A quantum dot of 16 unit cubes in three layers

Layer 1:
· · A B
· C D E
F G H I
J · K ·

Layer 2:
· · · ·
· · · ·
· L M ·
N · O ·

Layer 3:
· · · ·
· · · ·
· P · ·
· · · ·

Layers are stacked along z, with x to the right and y up the page. Bound the lowest eigenvalue λ of the continuum −∇² in the union of A to P, with ψ = 0 on its surface. Then bound the probabilities of some well-occupied cubes.

Bounds, including those on probabilities, are rounded outwards (lower ones down, upper ones up). Gaps and the probabilities' ranges come from the printed bounds.

Enlarging the dot lowers λ, so the enclosing 4×4×3 box gives λ ≥ π²(1/16 + 1/16 + 1/9) ≥ 2.330. The ball of the same volume 16, with a radius just under 1.5632, lies lower too (Faber–Krahn), so λ ≥ π²/1.5632² ≥ 4.038. Along a wall-to-wall chord of length ℓ, the kinetic energy is at least π²/ℓ² per unit probability. Summed over the axis-parallel chords through a point, 1/ℓ² is 1/16 + 1/16 + 1/4 = 3/8 in H; 1/16 + 1/9 + 1/4 = 61/144 in G; 1/4 + 1/4 + 1/4 = 3/4 in M; 1/16 + 1/9 + 1 = 169/144 in D and I; 1/9 + 1/9 + 1 = 11/9 in E; 1/16 + 1/4 + 1 = 21/16 in A, F and K; and no less in B, C, J, L, N, O and P. So λ ≥ 3π²/8 ≥ 3.701.

A plane section, which costs at least its own lowest level (certified separately), can replace two of the chords. Each cube then pays for its section and for the chord normal to it.

normal | sections and their lower bounds | a cheapest cube | λ ≥
x | ADHKMO 4.69; CGLP 9.35; FJN 9.58; BEI 10.96 | H: 4.69 + π²/16 | 5.30
y | FGHILMP 4.30; CDE 10.96; AB, JN, KO 12.33 | H: 4.30 + π²/16 | 4.91
z | ABCDEFGHIJK 2.54; LMO 9.58; N, P 19.73 | G: 2.54 + π²/9 | 3.63

The inscribed 2×3×1 box ABDEHI gives λ ≤ 49π²/36 ≤ 13.44. A better trial state mixes the normalized ground states of four boxes, each extended by zero: u₁ on ABDEHI (2×3×1, level 13.44), u₂ on CDEGHI (3×2×1, level 13.44), u₃ on GHLM (2×1×2, level 14.81) and u₄ on HKMO (1×2×2, level 14.81). Where they overlap, (∫uᵢuⱼ, ∫∇uᵢ·∇uⱼ) is (0.656, 7.92) for u₁u₂; (0.0684, 0.0751) for u₁u₃; (0.0671, 0.0973) for u₁u₄; (0.291, 1.77) for u₂u₃; (0.136, 0.151) for u₂u₄; (0.360, 2.67) for u₃u₄. These are rounded to the safe side, and ψ = 3u₁ + 10u₂ + 8u₃ + 8u₄ has ∫ψ² ≥ 397.264 and ∫|∇ψ|² ≤ 4493.2352, so λ ≤ 11.32.

Hersch's method gives each shared face its own number p, and adds p∫ψ² over that face to the energy on one side and −p∫ψ² on the other, which changes nothing in total. Each cube then separates into intervals with these Robin coefficients at their ends (∞ at walls), and λ is at least the lowest cube's level. The table gives each interval's two coefficients and its ground state, with rounded constants and coordinates measured within the cube, and adds up the exact levels, each rounded down.

cube | x ends: ground state | y | z | level ≥
A | (∞, 0.7): sin(1.92x) | (−2.2, ∞): sinh(2.14(1−y)) | (∞, ∞): sin(πz) | 3.68 − 4.58 + 9.86 = 8.96
B | (−0.7, ∞): sin(0.921(1−x)) | (−1.5, ∞): sinh(1.29(1−y)) | (∞, ∞): sin(πz) | 0.84 − 1.66 + 9.86 = 9.04
C | (∞, −0.4): sin(1.26x) | (−1.7, ∞): sinh(1.55(1−y)) | (∞, ∞): sin(πz) | 1.59 − 2.42 + 9.86 = 9.03
D | (0.4, 1.1): cos(1.12x − 0.34) | (−1.5, 2.2): sinh(1.47(1−y) + 0.81) | (∞, ∞): sin(πz) | 1.25 − 2.16 + 9.86 = 8.95
E | (−1.1, ∞): sinh(0.553(1−x)) | (−0.9, 1.5): sinh(0.793(1−y) + 0.59) | (∞, ∞): sin(πz) | −0.31 − 0.63 + 9.86 = 8.92
F | (∞, −2.6): sinh(2.57x) | (2.6, ∞): sin(2.40(1−y)) | (∞, ∞): sin(πz) | −6.61 + 5.74 + 9.86 = 8.99
G | (2.6, −0.8): sinh(0.419x + 0.16) | (∞, 1.7): sin(2.22y) | (∞, 1.1): sin(2.06z) | −0.18 + 4.94 + 4.24 = 9.00
H | (0.8, 2.2): cos(1.48x − 0.50) | (2, 1.5): cos(1.63y − 0.89) | (∞, 1): sin(2.03z) | 2.17 + 2.65 + 4.11 = 8.93
I | (−2.2, ∞): sinh(2.14(1−x)) | (∞, 0.9): sin(1.99y) | (∞, ∞): sin(πz) | −4.58 + 3.97 + 9.86 = 9.25
J | (∞, ∞): sin(πx) | (∞, −2.6): sinh(2.57y) | (∞, 3.2): sin(2.48z) | 9.86 − 6.61 + 6.15 = 9.40
K | (∞, ∞): sin(πx) | (∞, −2): sinh(1.92y) | (∞, 0.2): sin(1.69z) | 9.86 − 3.67 + 2.85 = 9.04
L | (∞, −1): x | (∞, ∞): sin(πy) | (−1.1, 3.2): sinh(0.924(1−z) + 0.30) | 9.86 − 0.86 = 9.00
M | (1, ∞): sin(2.03(1−x)) | (1.8, ∞): sin(2.25(1−y)) | (−1, ∞): (1−z) | 4.11 + 5.04 = 9.15
N | (∞, ∞): sin(πx) | (∞, ∞): sin(πy) | (−3.2, ∞): sinh(3.19(1−z)) | 9.86 + 9.86 − 10.18 = 9.54
O | (∞, ∞): sin(πx) | (∞, −1.8): sinh(1.68y) | (−0.2, ∞): sin(1.43(1−z)) | 9.86 − 2.82 + 2.05 = 9.09
P | (∞, ∞): sin(πx) | (∞, ∞): sin(πy) | (−3.2, ∞): sinh(3.19(1−z)) | 9.86 + 9.86 − 10.18 = 9.54

Hence λ ≥ 8.92, set by E, which beats the planes' 5.30. Subdividing tightens this. Each row below uses the optimal p on its grid for the lower bound, and Rayleigh–Ritz with piecewise triquadratic functions for the upper one. Graded parts grow as 1:3:5 from both ends.

parts per side | numbers p | functions | lower | upper | gap/upper | time
1 | 20 | 41 | 9.02 | 10.43 | 14% | 10 ms
2 equal | 272 | 627 | 9.36 | 10.22 | 8.4% | 40 ms
4 equal | 2624 | 6503 | 9.71 | 10.13 | 4.1% | 0.5 s
4 graded | 2624 | 6503 | 9.81 | 10.11 | 3.0% | 0.7 s
6 graded | 9360 | 23771 | 9.93 | 10.09 | 1.6% | 4.4 s

Add a potential ±v where the ground state has probability P. As a trial state it gives λ(±v) ≤ λ ± vP, so with λ ≤ 10.09, Hersch's lower bounds on λ(+v) and λ(−v) confine P.

place | v | λ(+v) ≥ | λ(−v) ≥ | proved range of P | best trial state
H | 5 | 11.34 | 7.39 | 25.0% to 54.0% | 39.7%
G | 5 | 10.34 | 8.53 | 5.0% to 31.2% | 15.6%
M | 5 | 10.35 | 8.69 | 5.2% to 28.0% | 14.5%